A lower bound from overlapping impurity models for a nine-site piece of the triangular lattice in the Hubbard model

The sites, with one orbital each, lie on a triangular grid:

 1   2       3
   4   5   6   7
     8   9

The 14 nearest-neighbour bonds are 1–2, 4–5–6–7, 8–9, 1–4, 2–4, 2–5, 3–6, 3–7, 4–8, 5–8, 5–9 and 6–9. The Hamiltonian is H = −t Σ hᵢⱼ + U Σ nᵢ↑nᵢ↓, where hᵢⱼ = Σσ (c†ᵢσ cⱼσ + h.c.) hops along a bond. Here t = 1 and U = 6, so energies are in units of t.

We bound E₀, the lowest energy of this finite lattice model with nine electrons, by writing H as small impurity models plus free electrons.

Bounds are rounded outwards (lower ones down, upper ones up). Gaps and their percentages come from the printed numbers.

The one-electron levels are −3.464, −2.122, −1.188, 0.183, 0.567, 1, 1.234, 1.791 and 2, so nine free electrons leave an open shell, with one in the orbital at 0.567. The best determinant found gives −3.266 and a Lanczos vector of spin 1/2 over 15,876 determinants gives E₀ ≤ −4.259. The difference, 0.993, serves as the correlation energy.

Let P be the spin-summed density matrix of free electrons at a temperature τ. For τ = 2, the best of seven tried for single sites, the chemical potential is 0.07 and the occupations, each rounded from its full value, are 1.71, 1.50, 1.31, 0.97, 0.88, 0.77, 0.72, 0.60 and 0.55. In P, site i is tied to just one other orbital, its bath fᵢ ∝ Σ Pᵢⱼcⱼ over j ≠ i. Since 6n↑n↓ = 3(n − 1)² + 3(n − 1), we take from H, for each site, the two-orbital piece 3(nᵢ − 1)² − vΣσ(c†ᵢσfᵢσ + h.c.) + a(nᵢ − 1) + b(Σσ f†ᵢσfᵢσ − 1), with fᵢ normalized. What remains has no interaction, and the lowest energies of all the parts add up to a lower bound, although the fᵢ overlap. A piece's lowest energy is taken over all electron numbers. Below, fᵢ is row i of 100P, rounded and without its smallest entries, for the first of the equivalent sites; v, a and b are tuned; and the slack is the piece's mean in the symmetry-averaged trial state less its bound.

sites | fᵢ ∝ | v | a | b | energy ≥ | slack
1 | 23c₂ + 22c₄ | 0.53 | −0.45 | −0.24 | −0.3380 | 0.135
2 | 23c₁ + 22c₄ + 21c₅ − 2c₈ − 2c₉ | 0.77 | −0.4 | −0.47 | −0.6524 | 0.153
3, 7 | 24c₇ + 23c₆ | 0.64 | −0.3 | −0.34 | −0.4720 | 0.105
4 | 22c₁ + 22c₂ + 22c₈ + 21c₅ − 2c₆ − 2c₉ | 0.71 | −0.06 | −0.15 | −0.5659 | 0.241
5 | 22c₉ + 21c₂ + 21c₄ + 21c₆ + 21c₈ | 0.86 | −0.31 | −0.54 | −0.7846 | 0.211
6 | 23c₃ + 23c₇ + 22c₉ + 21c₅ − 2c₄ | 0.71 | −0.07 | −0.2 | −0.5662 | 0.243
8 | 22c₄ + 22c₉ + 21c₅ − 2c₂ | 0.7 | −0.47 | −0.39 | −0.5521 | 0.171
9 | 22c₅ + 22c₆ + 22c₈ − 2c₂ − 2c₄ | 0.62 | −0.25 | −0.33 | −0.4502 | 0.172

The 9 pieces add up to at least −4.8534. H's one-body matrix less theirs has eigenvalues e = 0.226, 0.428, 0.529, 0.542, 0.548, 0.553, 0.592, 1.016 and 1.176, and the remainder is Σ e(n − 1) over those orbitals. With 9 electrons Σ e(n − 1) is at least −1.613, so E₀ ≥ −1.613 − 4.8534 = −6.4664. The 9 pieces' slacks add up to 1.536, which is 70% of the 2.2074 between this and the upper bound.

With P unrounded, τ sets how far the baths reach. A piece can also be a bond with its baths (orthogonalized to it and each other), any one-body terms and tuned shares of U. Each bound is found and verified in about 0.3 s for sites and 2.6 s for bonds, and gaps are shares of the correlation energy.

τ | neighbours' share of Σ Pᵢⱼ², i ≠ j | E₀ ≥ from 9 sites | gap | E₀ ≥ from 14 bonds | gap
0.1 | 82% | −8.479 | 425% | −5.703 | 145%
0.2 | 85% | −8.104 | 387% | −5.663 | 141%
0.3 | 88% | −7.595 | 336% | −5.632 | 138%
0.5 | 92% | −6.894 | 265% | −5.555 | 131%
0.7 | 95% | −6.539 | 230% | −5.464 | 121%
1 | 97% | −6.422 | 218% | −5.354 | 110%
2 | 99.7% | −6.349 | 210% | −5.245 | 99%

Without baths, the bounds and gaps are −12.337 (813%) for sites, −10.529 (631%) for bonds, −6.762 (252%) for triples and −5.431 (118%) for connected sets of four. At best, −5.245 ≤ E₀ ≤ −4.259. At other U, the best of those temperatures give:

U | best determinant | E₀ ≤ | τ | E₀ ≥ from sites | gap | τ | E₀ ≥ from bonds | gap
0.5 | −11.5103 | −11.5421 | 0.1 | −11.7665 | 706% | 0.1 | −11.6080 | 207%
1 | −10.412 | −10.538 | 0.7 | −11.005 | 371% | 0.1 | −10.725 | 148%
2 | −8.240 | −8.738 | 1 | −9.614 | 176% | 1 | −9.173 | 87%
4 | −4.752 | −5.959 | 2 | −7.666 | 141% | 1 | −6.827 | 72%
8 | −2.477 | −3.306 | 2 | −5.386 | 251% | 2 | −4.219 | 110%